Ground-state bootstrap of a circuit of five Josephson junctions on three islands

Superconducting islands 1, 2 and 3 and the ground, 0, are joined by the junctions 1–0 (two pairs at a time), 1–2 (two pairs at a time), 2–0, 2–3 (flux phase π) and 3–0. A junction of the default area, 1, has capacitance C and Josephson energy 4, in units of e²/2C. A further capacitance 2C joins 1–2. H = 4nᵀc⁻¹n + V, where c is the capacitance matrix in units of C, nⱼ = −i ∂/∂φⱼ counts Cooper pairs, with no cut-off, and
  V = −4 cos φ₂ − 4 cos φ₃ − 4 cos 2φ₁ + 4 cos(φ₂ − φ₃) − 4 cos(2φ₁ − 2φ₂).
Bound the ground energy E₀ on both sides.

Bounds are rounded outwards (lower ones down, upper ones up). Gaps and growth factors come from the printed numbers.

Here c = [4, −3, 0; −3, 5, −1; 0, −1, 2], so the charging energy is (18n₁² + 24n₁n₂ + 12n₁n₃ + 16n₂² + 16n₂n₃ + 22n₃²)/9. The ground state is invariant under φ₁ → φ₁ + π and (φ₁, φ₂, φ₃) → (−φ₁, −φ₂, −φ₃). For an angle θ, write i[H, θ] = 2κm with [θ, m] = i, and V′ = i[m, V]. The stationarity of m sin tθ is the recursion 2κt⟨m cos tθ m⟩ = ⟨V′ sin tθ⟩ − ½κt³⟨cos tθ⟩. For instance, at t = 1:
  θ = 2φ₁: κ = 8, m = (3n₁ + 2n₂ + n₃)/6, V′ = (4 sin φ₂ + 2 sin φ₃ + 12 sin 2φ₁ − 2 sin(φ₂ − φ₃) + 4 sin(2φ₁ − 2φ₂))/3
    ⟨m cos θ m⟩ = (6 − 12⟨cos 2φ₁⟩ + 2⟨cos 2φ₂⟩ − 2⟨cos(2φ₁ + φ₂)⟩ − ⟨cos(2φ₁ + φ₃)⟩ + ⟨cos(2φ₁ − φ₃)⟩ + 2⟨cos(2φ₁ − φ₂)⟩ − 6⟨cos 4φ₁⟩ + ⟨cos(2φ₁ + φ₂ − φ₃)⟩ − ⟨cos(2φ₁ − φ₂ + φ₃)⟩ − 2⟨cos(4φ₁ − 2φ₂)⟩)/48
  θ = 2φ₁ − 2φ₂: κ = 40/9, m = 0.3n₁ − 0.2n₂ − 0.1n₃, V′ = −0.8 sin φ₂ − 0.4 sin φ₃ + 2.4 sin 2φ₁ + 0.4 sin(φ₂ − φ₃) + 4 sin(2φ₁ − 2φ₂)
    ⟨m cos θ m⟩ = (90 + 54⟨cos 2φ₂⟩ + 18⟨cos(2φ₁ − φ₂)⟩ − 9⟨cos(2φ₁ − φ₂ − φ₃)⟩ − 100⟨cos(2φ₁ − 2φ₂)⟩ + 9⟨cos(2φ₁ − 2φ₂ + φ₃)⟩ − 9⟨cos(2φ₁ − 2φ₂ − φ₃)⟩ − 18⟨cos(2φ₁ − 3φ₂)⟩ − 54⟨cos(4φ₁ − 2φ₂)⟩ + 9⟨cos(2φ₁ − 3φ₂ + φ₃)⟩ − 90⟨cos(4φ₁ − 4φ₂)⟩)/400

For a real periodic F, H is the local energy ε = (H exp F)/exp F plus a positive form in the operators ∂ⱼ − ∂ⱼF. Take
  F = 0.8 cos φ₂ + 0.6 cos φ₃ + 0.3 cos 2φ₁ − 0.6 cos(φ₂ − φ₃) + 0.5 cos(2φ₁ − 2φ₂)
  ∂₁F = −0.6 sin 2φ₁ − sin(2φ₁ − 2φ₂)
  ∂₂F = −0.8 sin φ₂ + 0.6 sin(φ₂ − φ₃) + sin(2φ₁ − 2φ₂)
  ∂₃F = −0.6 sin φ₃ − 0.6 sin(φ₂ − φ₃)
  ε = (−532 − 454 cos φ₂ − 474 cos φ₃ − 360 cos 2φ₁ + 38 cos 2φ₂ + 96 cos(φ₂ + φ₃) + 474 cos(φ₂ − φ₃) + 99 cos 2φ₃ + 144 cos(2φ₁ + φ₂) + 54 cos(2φ₁ + φ₃) − 54 cos(2φ₁ − φ₃) − 224 cos(2φ₁ − φ₂) − 96 cos(2φ₂ − φ₃) − 126 cos(φ₂ − 2φ₃) + 81 cos 4φ₁ − 54 cos(2φ₁ + φ₂ − φ₃) + 54 cos(2φ₁ − φ₂ + φ₃) + 30 cos(2φ₁ − φ₂ − φ₃) − 400 cos(2φ₁ − 2φ₂) + 99 cos(2φ₂ − 2φ₃) − 30 cos(2φ₁ − 2φ₂ + φ₃) + 30 cos(2φ₁ − 2φ₂ − φ₃) + 80 cos(2φ₁ − 3φ₂) + 90 cos(4φ₁ − 2φ₂) − 30 cos(2φ₁ − 3φ₂ + φ₃) + 125 cos(4φ₁ − 4φ₂))/225
A sum of squares proves ε ≥ −7.3, so E₀ ≥ −7.3.

At level L, an operator O combines products of up to L of V's exponentials, and of up to L − 1 with one nⱼ. Every state has ⟨O†O⟩ ≥ 0, and the ground state is stationary and has ⟨O†[H, O]⟩ ≥ 0 too. The least and greatest ⟨H⟩ that they allow bound E₀, by exactly checked semidefinite duals. The gap is from the lower bound to the best trial energy, relative to the energy gained from V, −E₀ ≈ 5.78.

L | operators | lower, from ⟨O†O⟩ alone | lower | upper | gap | seconds
1 | 14 | −7.01 | −6.52 | none | 0.13 | 0.2
2 | 84 | −5.846 | −5.801 | −2.60 | 0.0035 | 34

Trial states give E₀ ≤ −4.06 (a product state) and E₀ ≤ −5.781 (all |nⱼ| ≤ 9). With constraints left out at level 2:

restriction | lower | distance from the best trial energy grows by
only multiples of one term's angle | −5.873 | ×4.6
⟨O†[H, O]⟩ ≥ 0 only at level 1, stationarity kept | −5.840 | ×3.0
no product of two exponentials | −5.97 | ×9.5

The constraints bound other means too. The last two columns are uncertified.

mean of | certified at level 2, with ⟨H⟩ ≤ the trial energy | an optimum of ⟨O†O⟩ ≥ 0 at level 1 | product state
cos 2φ₁ | [0.475, 0.521] | 0.57 | 0.53
cos(2φ₁ − 2φ₂) | [0.602, 0.645] | 0.66 | 0.25
cos φ₂ | [0.701, 0.800] | 0.42 | 0.82
cos(φ₂ − φ₃) | [−0.18, −0.05] | −0.32 | 0.22

The harmonic approximation min V + ½Σω, with min V ≈ −12.667 and ω ≈ 2.31, 5.77, 8.68, gives −4.287, which is provably too high.